Casimir inequalities for the spin-½ Heisenberg chain of linked squares

Each cell n ∈ ℤ has spins aₙ, bₙ, cₙ and dₙ of length ½ (ħ = 1), and

H = Σₙ [4 (aₙ·bₙ + aₙ·cₙ + bₙ·dₙ + cₙ·dₙ) + 3 dₙ·aₙ₊₁].

Bound the ground-state energy per cell, e, in exact rationals by adding angular momenta.

Bounds and percentage ranges are rounded outwards (lower ends down, upper ends up). The gap and percentages come from the printed bounds.

Averaged over n, let x = ⟨aₙ·bₙ + aₙ·cₙ + bₙ·dₙ + cₙ·dₙ⟩/4 and y = ⟨dₙ·aₙ₊₁⟩, so that e = 16x + 3y. A block here is two groups of spins, with one coupling inside each and one between them. The pairs in a group of total length A add up to [A(A + 1) − Σs(s + 1)]/2, and groups of lengths A ≥ B have a scalar product in [−B(A + 1), AB]. A block's lowest level, averaged over its images under the lattice's symmetries, is a linear inequality on the means, and a linear program combines these.

Single bonds give x ≥ −3/4 and y ≥ −3/4, so e ≥ −12 − 9/4 = −57/4 = −14.25.

Blocks of three spins:
- a₁·(b₁ + c₁) ≥ −½×(1 + 1), so x ≥ −1/2 (the last optimum had −3/4).
- d₁·(c₁ + a₂) ≥ −½×(1 + 1), so x + y ≥ −1 (was −3/2).
Then e = 13x + 3(x + y) ≥ −13/2 − 3 = −19/2 = −9.5. An optimal point is x = −1/2, y = −1/2.

Blocks of four spins:
- d₁·(b₁ + c₁ + a₂) ≥ −½×(3/2 + 1), so 2x + y ≥ −5/4 (was −3/2).
Then e = 10x + 3(2x + y) ≥ −5 − 15/4 = −35/4 = −8.75. An optimal point is x = −1/2, y = −1/4. Such blocks of five or six gain nothing in x and y alone.

All two-group blocks of up to six among seven consecutive spins (ordered a₁, b₁, c₁, d₁, a₂, …), with 11 unknowns, stay at −35/4.

From above, take products of blocks in which two groups at full length are coupled to their least total spin. The projection theorem gives the moments, and a bond between blocks has their product. Periods of 1 and 2 cells were searched.
- Single spins, repeated every two cells: point a₁, d₁, b₂, c₂ up and b₁, c₁, a₂, d₂ down. Then x = −1/4 and y = −1/4, so e ≤ −19/4 = −4.75.
- Pairs, repeated every cell: couple a₁ with b₁ to a singlet, so that ⟨a₁·b₁⟩ = −3/4; likewise c₁ with d₁. Then x = (−2×3/4 + 2×0)/4 = −3/8 and y = 0, so e ≤ −6.
- Up to five spins, repeated every cell: couple a₁ + d₁ (spin 1) with b₁ + c₁ (spin 1) to a singlet, so that, for example, ⟨a₁·b₁⟩ = −1/2. Then x = −1/2 and y = 0, so e ≤ −8.

Numerically, weighted clusters of 13 spins certify e ≥ −8.1952 (0.4 s for the best cluster tried), and a matrix-product state of bond dimension 32 certifies e ≤ −8.1924 (0.5 s). The gap between the rational bounds −35/4 and −8 is 0.750, about 9.2% of |e| ≈ 8.1924. By the numerical bounds, the rational lower bound's own error is 73 to 75% of that gap.

The matrix-product state has x = −0.4865 and y = −0.1362 (uncertified). Its excess over −35/4 is the sum of each inequality's slack times its multiplier:

inequality | slack | multiplier | product
x ≥ −1/2 | 0.0135 | 10 | 0.1350
2x + y ≥ −5/4 | 0.1408 | 3 | 0.4224

These products, from the rounded means, add up to 0.5574.

With coupling J on the y bonds, e = 16x + Jy. The inequalities above give:

J | optimal x, y | e ≥
0 to 8 | −1/2, −1/4 | −8 − (1/4)J
8 to 16 | −1/4, −3/4 | −4 − (3/4)J